Inner projections for two electrons on a ring

Two spin-polarized electrons on a ring have H = ½(p₁² + p₂²) + V, with V = 5/r along the chord r, for unit radius. For a radius of 5 bohr the energy is E/25 hartree. E is the third level with total angular momentum 0.

Bounds are rounded outwards (lower ones down, upper ones up). Gaps come from the printed numbers.

Write the state as f(r) times the free state with momenta −1 and 1. On f, H = 1 + K + V, and means ⟨…⟩ have the weight r²(4 − r²)^(1/2) on [0, 2]. Here Krᵏ = ¼k(k + 4) rᵏ − k(k + 1) rᵏ⁻², so Kr = −2/r + (5/4)r, Kr² = −6 + 3r² and Kr³ = −12r + (21/4)r³. Its levels are 0, 3, 8, 15, 24, … ⟨Krᵏ⟩ = 0 and ⟨r⟩ = μ = (64/15)/π ≈ 1.358122 give ⟨r⁻¹⟩ = (5/8)μ, ⟨r²⟩ = 2, ⟨r³⟩ = (16/7)μ, ⟨r⁴⟩ = 5, ⟨r⁵⟩ = (128/21)μ, ⟨r⁶⟩ = 14, ⟨r⁷⟩ = (4096/231)μ, ⟨r⁸⟩ = 42 and ⟨r⁹⟩ = (163840/3003)μ.

Schwarz's inequality gives V ≥ |g⟩⟨g|/⟨g²/V⟩ for any g. Choosing g = (K − ε)f makes this weaker repulsion solvable: it lifts as many of K's levels above ε as the quadratic form G = ⟨fg⟩ + ⟨g²/V⟩ has negative directions. Try f = 1 − (4/3)r² + (1/3)r⁴, with Kf = 8 − (32/3)r² + (8/3)r⁴ and 1/V = r/5:
⟨f²⟩ = ⟨1 − (8/3)r² + (22/9)r⁴ − (8/9)r⁶ + (1/9)r⁸⟩ = 1 − 16/3 + 110/9 − 112/9 + 14/3 = 1/9
⟨rf²⟩ = ⟨r − (8/3)r³ + (22/9)r⁵ − (8/9)r⁷ + (1/9)r⁹⟩ = μ − (128/21)μ + (2816/189)μ − (32768/2079)μ + (163840/27027)μ = (15/143)μ.
So G ≈ 0.028492(ε − 8)² − 0.11111(ε − 8), negative from 8.000 to 11.900. Hence E − 1 ≥ 11.899.

At ε = 13.13, one of three levels must be lifted:
f = 1 + 3.035r − 6.11r² + 2.306r³
g = −6.07/r + 23.53 − 63.7278r + 61.8943r² − 18.17128r³
⟨fg⟩ ≈ −1.34801
⟨g²/V⟩ ≈ 1.34744.
G ≈ −0.00057 < 0, so E − 1 ≥ 13.13. Bazley's projection on 3, 4, 8, 16 and 32 of K's eigenfunctions gives 13.096, 13.350, 13.460, 13.4801 and 13.4846.

Building f from the first n of 1, r, r², …, with Rayleigh–Ritz in the same, encloses E − 1. Gaps are relative to V's shift of this level, about 5.49.
n | lower | upper | gap | time
6 | 13.48589 | 13.48614 | 0.0046% | 30 ms
8 | 13.48609497540 | 13.48609497616 | 1.4×10⁻⁸% | 40 ms
So 14.48609497540 ≤ E ≤ 14.48609497616.